The order of the levels of the cut-off Coulomb potential

In the continuum in three dimensions, H = −½∇² + V(r) in atomic units, with V(r) = −1/(r + 0.5). A level's label starts with its number of radial nodes plus ℓ + 1. In what order do the lowest levels come, and how short a proof does each step have?

Bounds are rounded outwards (lower ones down, upper ones up), and each staircase's heights away from the curve that it bounds, sometimes with an extra margin. Gaps between levels come from the printed numbers.

At a fixed energy ε, w = √r times the radial function obeys w″ = Qw in the variable ln r, with Q = (ℓ + ½)² + 2r²(V − ε). By Sturm's theorem its zeros count the sector's levels below ε, and raising Q can only remove zeros. So a staircase above Q can prove that one level is below ε, and a staircase below Q that the next is above. The table lists consecutive levels from a validated integration, with the running number of states, not counting spin. It then gives the gap to the next level, between the middles of their intervals and relative to the lower one's binding energy, a separating ε, and the fewest steps found for the two staircases, with at most 60 each and round radii.

level | E between | states | gap | ε | steps
1s | −0.2446 and −0.2445 | 1 | 60% | −0.14 | 5 + 3
2p | −0.09766 and −0.09765 | 4 | 14% | −0.091 | 18 + 28
2s | −0.08416 and −0.08415 | 5 | 41% | −0.06 | 8 + 3
3d | −0.04944 and −0.04943 | 10 | 5.0% | −0.0487 | 57 + 44
3p | −0.04695 and −0.04694 | 13 | 10% | −0.045 | 42 + 41
3s | −0.04227 and −0.04226 | 14 | 31% | −0.033 | 12 + 3
4f | −0.029244 and −0.029243 | 21 | 2.2% | – | none found
4d | −0.028612 and −0.028611 | 26 | 3.9% | – | none found
4p | −0.02751 and −0.02750 | 29 | – | – | –

Three of these pairs of staircases are written out below. On a step of height ±k², let a be k times its length in ln r. Then y = w′/w becomes k(y + k tanh a)/(k + y tanh a) for +k², and k(y − k tan a)/(k + y tan a) for −k². A finite first step starts w at y = k, and the last step adds a zero if it's entered with y < −k. A wall is an infinitely high step, which starts w at zero or ends the count. Each row gives the radius where a step ends, its height (proved in interval arithmetic), a, the new y and the zeros so far. The proof itself uses unrounded a and y.

For 1s < −0.14, Q = 0.25 + 0.28r² − 4r²/(1 + 2r), and a staircase above Q must give at least one zero:
r | height | a | y | zeros
0.82 | 0.26 | – | 0.5099 | 0
1.65 | −0.58 | 0.5325 | 0.04382 | 0
5.3 | −1.52 | 1.439 | −7.286 | 0
9.4 | 7.15 | 1.532 | 3.274 | 1
∞ | wall | – | – | 1

For 2p > −0.14, Q = 2.25 + 0.28r² − 4r²/(1 + 2r), and a staircase below Q must give no zeros:
r | height | a | y | zeros
1.55 | 0.578 | – | 0.7603 | 0
9.6 | −0.446 | 1.218 | −0.2573 | 0
∞ | 9.805 | – | k ≈ 3.131 | 0

For 2s < −0.06, Q = 0.25 + 0.12r² − 4r²/(1 + 2r), and a staircase above Q must give at least two zeros:
r | height | a | y | zeros
0.62 | 0.26 | – | 0.5099 | 0
1.2 | −0.39 | 0.4124 | 0.1744 | 0
1.85 | −1.27 | 0.4878 | −0.3914 | 0
5.5 | −2.25 | 1.634 | 4.545 | 1
11 | −6.2 | 1.726 | −1.918 | 1
14.5 | −2.55 | 0.4411 | −6.172 | 1
23.5 | 20.5 | 2.186 | 5.338 | 2
∞ | wall | – | – | 2

For 3d > −0.06, Q = 6.25 + 0.12r² − 4r²/(1 + 2r), and a staircase below Q must give no zeros:
r | height | a | y | zeros
4.2 | 0.86 | – | 0.9274 | 0
15 | −1.15 | 1.365 | −0.8188 | 0
∞ | 4.21 | – | k ≈ 2.052 | 0

For 3s < −0.033, Q = 0.25 + 0.066r² − 4r²/(1 + 2r), and a staircase above Q must give at least three zeros:
r | height | a | y | zeros
0.55 | 0.3 | – | 0.5477 | 0
0.93 | −0.3 | 0.2877 | 0.2976 | 0
1.3 | −0.9 | 0.3177 | −0.01308 | 0
1.95 | −1.5 | 0.4966 | −0.6807 | 0
4.8 | −2.6 | 1.452 | 5.584 | 1
6.4 | −6.9 | 0.7557 | 1.035 | 1
8.6 | −8.9 | 0.8815 | −1.819 | 1
21.5 | −11.1 | 3.053 | −1.451 | 2
25 | −7.5 | 0.4130 | −3.454 | 2
30 | 0.7 | 0.1525 | −8.869 | 2
43 | 37.3 | 2.199 | 6.981 | 3
∞ | wall | – | – | 3

For 4f > −0.033, Q = 12.25 + 0.066r² − 4r²/(1 + 2r), and a staircase below Q must give no zeros:
r | height | a | y | zeros
8.1 | 1.32 | – | 1.149 | 0
25.5 | −1.94 | 1.597 | −1.783 | 0
∞ | 5.14 | – | k ≈ 2.267 | 0